Onsager's lower bound for Au³⁰⁺

Au³⁰⁺ (indium-like gold) has 49 electrons and a fixed nucleus, with H = Σᵢ(−½∇ᵢ² − 79/rᵢ) + W (continuum, nonrelativistic, atomic units), where W sums 1/rᵢⱼ over 1176 pairs. Bound its lowest energy E by replacing W with a one-electron potential.

Bounds are rounded outwards (lower ones down, upper ones up). Gaps and percentages come from the printed numbers.

The Hartree–Fock determinant [Kr] 4d¹⁰ 4f³ ⁴I° gives E ≤ −17421. Its repulsion, 4631, is a spherical Hartree energy of 4928 less X = 297 for exchange and self-interaction. Dropping W leaves hydrogenic shells with 2, 8, 18 and 21 electrons, so E ≥ −79²(2/2 + 8/8 + 18/18 + 21/32) ≥ −22819.

Smear each electron into a unit cloud ∝ exp(−|x − xᵢ|²/s²). By Newton's theorem two clouds repel by at most 1/rᵢⱼ, and the 49 clouds minus any screening charge σ have positive Coulomb energy, a square that we drop. If σ is a sum of Gaussians with charges q and radii a,

W ≥ Σᵢu(rᵢ) − D,  u(r) = Σq erf(r/√(a² + s²))/r − 1/(√(2π)s),  D = ΣΣqq′/√(π(a² + a′²)).

The electrons are now independent, so E is at least the sum of the 49 lowest levels of −½∇² − 79/r + u, less D. One Gaussian, with q = 41.7, a = 0.16 and s = 0.049, makes u = 41.7 erf(r/√0.028001)/r − 1/(0.049√(2π)) and D = 41.7²/(0.16√(2π)) ≤ 4335.73. Sturm counts bound the levels from below, per electron: 1s² −2849.05, 2s² −527.71, 2p⁶ −522.13, 3s² −154.72, 3p⁶ −147.60, 3d¹⁰ −131.33, 4s² −74.39, 4p⁶ −71.07, 4d¹⁰ −64.12, 4f³ −53.51, so E ≥ −13771.57 − 4335.73 ≥ −18108.

Mean radii run from 0.019 to 0.42, so let each electron take, at each r, the allowed s that makes u largest. Each row refits the parameters (the first four rows start from the later ones), and its gap is measured from −17421.

Gaussians in σ | total charge | allowed widths | E ≥ | gap | gap/X | seconds
1 | 41.7 | 0.049 | −18108 | 687 | 2.31 | 0.6
3 | 49.1 | 0.042 | −17928 | 507 | 1.71 | 0.5
4 | 49 | 0.026, 0.076 | −17780 | 359 | 1.21 | 0.5
4 | 49.24 | 0.022, 0.047, 0.11 | −17740 | 319 | 1.07 | 0.8
1 | 40.8 | all | −17971 | 550 | 1.85 | 0.3
2 | 47.1 | all | −17729 | 308 | 1.04 | 0.5
3 | 48.6 | all | −17705 | 284 | 0.956 | 1
4 | 48.8 | all | −17703 | 282 | 0.949 | 2

Of the first row's gap, more Gaussians alone remove 26%, free widths alone 20%, and both 59%.

With the single width 0.042, (q, a) = (5.4, 0.053), (16.4, 0.12), (27.3, 0.34) gives D ≤ 4634.49 and, per electron, the lower bounds 1s² −2808.91, 2s² −510.29, 2p⁶ −499.43, 3s² −152.96, 3p⁶ −145.61, 3d¹⁰ −129.10, 4s² −65.16, 4p⁶ −61.78, 4d¹⁰ −54.92, 4f³ −45.88, so E ≥ −13293.40 − 4634.49 ≥ −17928.

The last row's (q, a) = (1.6, 0.018), (5.6, 0.052), (15.9, 0.13), (25.7, 0.35) gives D ≤ 4772.35 (the unrounded sum of self-energies near 56.7, 241, 776, 753 and cross terms near 184, 219, 132, 718, 459, 1235). At a few radii, with one term for each Gaussian and the smeared electron's self-energy last, adding the terms as rounded:

r | best s | u(r) | screened charge 79 − ru
0.01 | 0.013 | 76 + 117 + 137 + 83 − 31 = 382 | 75.2
0.02 | 0.015 | 62 + 112 + 136 + 83 − 27 = 366 | 71.7
0.05 | 0.024 | 31.4 + 87.7 + 129.5 + 82.1 − 16.6 = 314.1 | 63.3
0.1 | 0.038 | 16.0 + 54.4 + 111.9 + 80.2 − 10.5 = 252.0 | 53.8
0.2 | 0.066 | 8.0 + 28.0 + 75.3 + 73.6 − 6.0 = 178.9 | 43.2
0.5 | 0.16 | 3.20 + 11.20 + 31.78 + 48.00 − 2.49 = 91.69 | 33.2
1 | 0.40 | 1.60 + 5.60 + 15.89 + 25.50 − 1.00 = 47.59 | 31.4

Its lowest levels, beside those of the bare nucleus:

subshell | electrons | −79²/2n² | level ≥ | running sum
1s | 2 | −3121 | −2754.18 | −5508.36
2s | 2 | −780 | −499.26 | −6506.88
2p | 6 | −780 | −483.39 | −9407.22
3s | 2 | −347 | −149.92 | −9707.06
3p | 6 | −347 | −142.18 | −10560.14
3d | 10 | −347 | −127.34 | −11833.54
4s | 2 | −195 | −60.58 | −11954.70
4p | 6 | −195 | −57.10 | −12297.30
4d | 10 | −195 | −50.63 | −12803.60
4f | 3 | −195 | −42.21 | −12930.23

So E ≥ −12930.23 − 4772.35 ≥ −17703, and the gap of 282 is 1.6% of the upper bound's size and 6.1% of the repulsion. Deleting each Gaussian in turn, without refitting, costs 59, 297, 950 and 816.

Evaluating each step in the determinant splits the gap (uncertified):

source | first row | last row
smearing | 301.8 | 124.0
square: clouds about their spherical mean | 207.5 | 154.3
square: that mean minus σ | 156.7 | 0.3
the rest: orbital relaxation, mesh and rounding | 21.0 | 3.4

The hole energy, u minus the potential of σ, stands in for exchange. Per electron:

orbital | ⟨r⟩ | s there | exchange | hole energy | ratio
1s | 0.019 | 0.015 | −27.7 | −42.0 | 1.5
2s | 0.081 | 0.033 | −11.4 | −19.8 | 1.7
2p | 0.068 | 0.030 | −11.4 | −22.0 | 1.9
3s | 0.20 | 0.066 | −5.62 | −10.2 | 1.8
3p | 0.19 | 0.063 | −5.48 | −10.8 | 2.0
3d | 0.17 | 0.057 | −5.33 | −11.4 | 2.1
4s | 0.42 | 0.13 | −2.89 | −5.34 | 1.8
4p | 0.42 | 0.13 | −2.72 | −5.41 | 2.0
4d | 0.42 | 0.13 | −2.39 | −5.41 | 2.3
4f | 0.39 | 0.12 | −2.39 | −5.32 | 2.2

Summed over the determinant's electrons, hole energies overshoot exchange by 29, 80, 102 and 60 in shells n = 1, 2, 3 and 4. The gap is 7.0 times the 4f orbital's binding energy, 40.3, far too coarse for ionization energies.